Is there a complete gap above band 1 of a hexagonal lattice with plane group p31m?

An atom in the infinite continuum has H = −∇² + V with

V = −[cos(2x − y) + cos(x − 2y) + cos(x + y)] − 0.8 [sin(3x − 2y) + sin(3x − y) − sin(2x − 3y) − sin(2x + y) − sin(x − 3y) − sin(x + 2y)].

The coordinates are the phases bᵢ·r of the cell's reciprocal basis, so ∇² = ∂x² + ∂x∂y + ∂y², with energies in units of ħ²b₁²/2m. Reciprocal vectors G = (h, j) have integer entries, and |G|² = h² + hj + j². Bound Δ = min E₂(k) − max E₁(k), over the whole Brillouin zone of the primitive cell.

Bounds are rounded outwards (lower ones down, upper ones up), and squared distances are rounded up. Percentages and bounds on Δ come from the printed numbers, unless marked “before rounding” or “by slope”.

Term by term V ≥ −(1×3 + 0.8×6) = −7.8, and subdividing the cell proves V ≥ v = −3.3. Treated as separate oscillators (uncertified), the wells give no gap above band 1, to the digits shown.

well at (in units of π) | per primitive cell | V | curvatures κ | quanta √(2κ) | lowest level
(0.36, 0.36) | 3 | −3.29 | 6.05, 16.0 | 3.48, 5.66 | 1.28
(0, 0) | 3 | −3.00 | 4.50, 4.50 | 3.00, 3.00 | 0

Symmetry and time reversal leave 1/12 of the zone, a triangle with corners Γ = (0, 0), M = (1/2, 0) and K = (1/3, 1/3), where |k|² ≤ 1/3. Plane waves up to a cutoff give upper bounds. On the rest H(k) ≥ d(G) = (|G| − |k|max)² − 3.3. If every d exceeds −0.4, subtracting Σ V|G⟩⟨G|V/(d + 0.4) over them (Schur) gives a lower matrix, whose levels below −0.4 are lower bounds at every k. Where a coarse search puts the edges, the two matrices give:

G² up to | waves | least d | E₁ at K | E₂ at M
3 | 13 | (√4 − 0.577)² − 3.3 ≈ −1.3 | ≤ −0.400, no lower bound | ≤ −0.200, no lower bound
4 | 19 | (√7 − 0.577)² − 3.3 ≈ 1.0 | [−1.719, −0.415] | [−1.116, −0.398]
13 | 55 | (√16 − 0.577)² − 3.3 ≈ 8.4 | [−0.677, −0.655] | [−0.5551, −0.5494]
27 | 97 | (√28 − 0.577)² − 3.3 ≈ 18.9 | [−0.66935, −0.66841] | [−0.55318, −0.55292]
49 | 187 | (√52 − 0.577)² − 3.3 ≈ 40.7 | [−0.669143, −0.669139] | [−0.553116, −0.553115]

With 187 waves, the symmetry points and corners show that Δ ≤ −0.553 + 0.67 = 0.117:

k | levels for V = 0 | E₁ | E₂
Γ | 0, 1 (×6) | [−0.761, −0.760] | [−0.486, −0.485]
M | 1/4 (×2) | [−0.680, −0.679] | [−0.554, −0.553]
K | 1/3 (×3) | [−0.670, −0.669] | [−0.517, −0.516]

In between, use that H(k) − |k|² is affine in k. Cut the domain into six cells and freeze the lowest state of each centre. Its energy is at least E₁ and convex in k, so the corners prove E₁ ≤ −0.636:

corners | top Ritz value there
Γ, (1/4, 0), (1/6, 1/6) | −0.744, −0.723, −0.709
(1/6, 1/6), (1/3, 1/12), (1/4, 1/4) | −0.712, −0.690, −0.675
(1/4, 0), M, (1/6, 1/6) | −0.720, −0.636, −0.707
(1/4, 1/4), (1/3, 1/12), K | −0.680, −0.678, −0.643
(1/3, 1/12), (5/12, 1/6), K | −0.672, −0.671, −0.648
(1/3, 1/12), M, (5/12, 1/6) | −0.682, −0.671, −0.666

For E₂, cut the domain afresh, and in each cell add to the lower matrix a large multiple of the projector on the centre's lowest state. That has rank one, so the least eigenvalue μ is still at most E₂. For any point c, μ − |k − c|² is concave in k, so its least value at the corners bounds the whole cell. With rounded entries this gives E₂ ≥ −0.566:

corners | μ there | c | squared distance to c | least difference
Γ, (1/4, 0), (1/6, 1/6) | −0.487, −0.513, −0.519 | (0.12, 0.11) | 0.040, 0.015, 0.009 | −0.528
(1/6, 1/6), (1/3, 1/12), K | −0.524, −0.537, −0.539 | (0.3, 0.23) | 0.031, 0.018, 0.016 | −0.555
(1/4, 0), (1/3, 1/12), (1/6, 1/6) | −0.513, −0.539, −0.517 | (1/3, 1/12) | 0.021, 0, 0.021 | −0.539
(1/4, 0), (3/8, 0), (1/3, 1/12) | −0.514, −0.539, −0.538 | (0.36, 0.03) | 0.017, 0.001, 0.003 | −0.541
(1/3, 1/12), M, K | −0.545, −0.556, −0.527 | (0.45, 0.11) | 0.018, 0.010, 0.038 | −0.566
(3/8, 0), M, (1/3, 1/12) | −0.539, −0.562, −0.538 | M | 0.016, 0, 0.021 | −0.562

Conversely, E₁ ≥ −0.6691421 at K and E₂ ≤ −0.5531154 at M, so Δ ≤ 0.1160267. The slack is the distance to that, as a share of its size. Now bisect the worst cell repeatedly, each half keeping its parent's bound if that is better. Here the corner values and distances aren't rounded. For comparison, the last column uses only that √(E + 3.3) has slope at most 1 in k, with at least as many cells.

cells | max E₁ ≤ | min E₂ ≥ | Δ ≥ | slack | time | Δ ≥, by slope
1 + 1 | −0.584 | −0.614 | −0.030 | 126% | 47 ms | −2.098
6 + 6 | −0.636 | −0.565 | 0.071 | 39% | 0.4 s | −0.947
24 + 24 | −0.66844 | −0.55315 | 0.11529 | 0.63% | 1.5 s | −0.351
100 + 100 | −0.6691390 | −0.5531159 | 0.1160231 | 0.0031% | 6.2 s | −0.092

So 0.1160231 ≤ Δ ≤ 0.1160267, and the gap is complete. Before rounding, the cutoff's uncertainty in the two levels behind the upper bound makes up nearly all of this interval. Discarding the cells whose bounds rule them out puts the maximum within 0.15 of K and the minimum within 0.0023 of M, up to symmetry, so the gap is indirect.

The same proof at other depths gives:

V scaled by | max E₁ | min E₂ | Δ
0.25 | [0.262, 0.263] | [0.195, 0.196] | [−0.068, −0.066]
0.5 | [0.051, 0.052] | [0.033, 0.034] | [−0.019, −0.017]
0.75 | [−0.272, −0.271] | [−0.223, −0.222] | [0.048, 0.050]
1 | [−0.6691421, −0.6691390] | [−0.5531159, −0.5531154] | [0.1160231, 0.1160267]

The gap opens between 0.5 and 0.75 times this depth.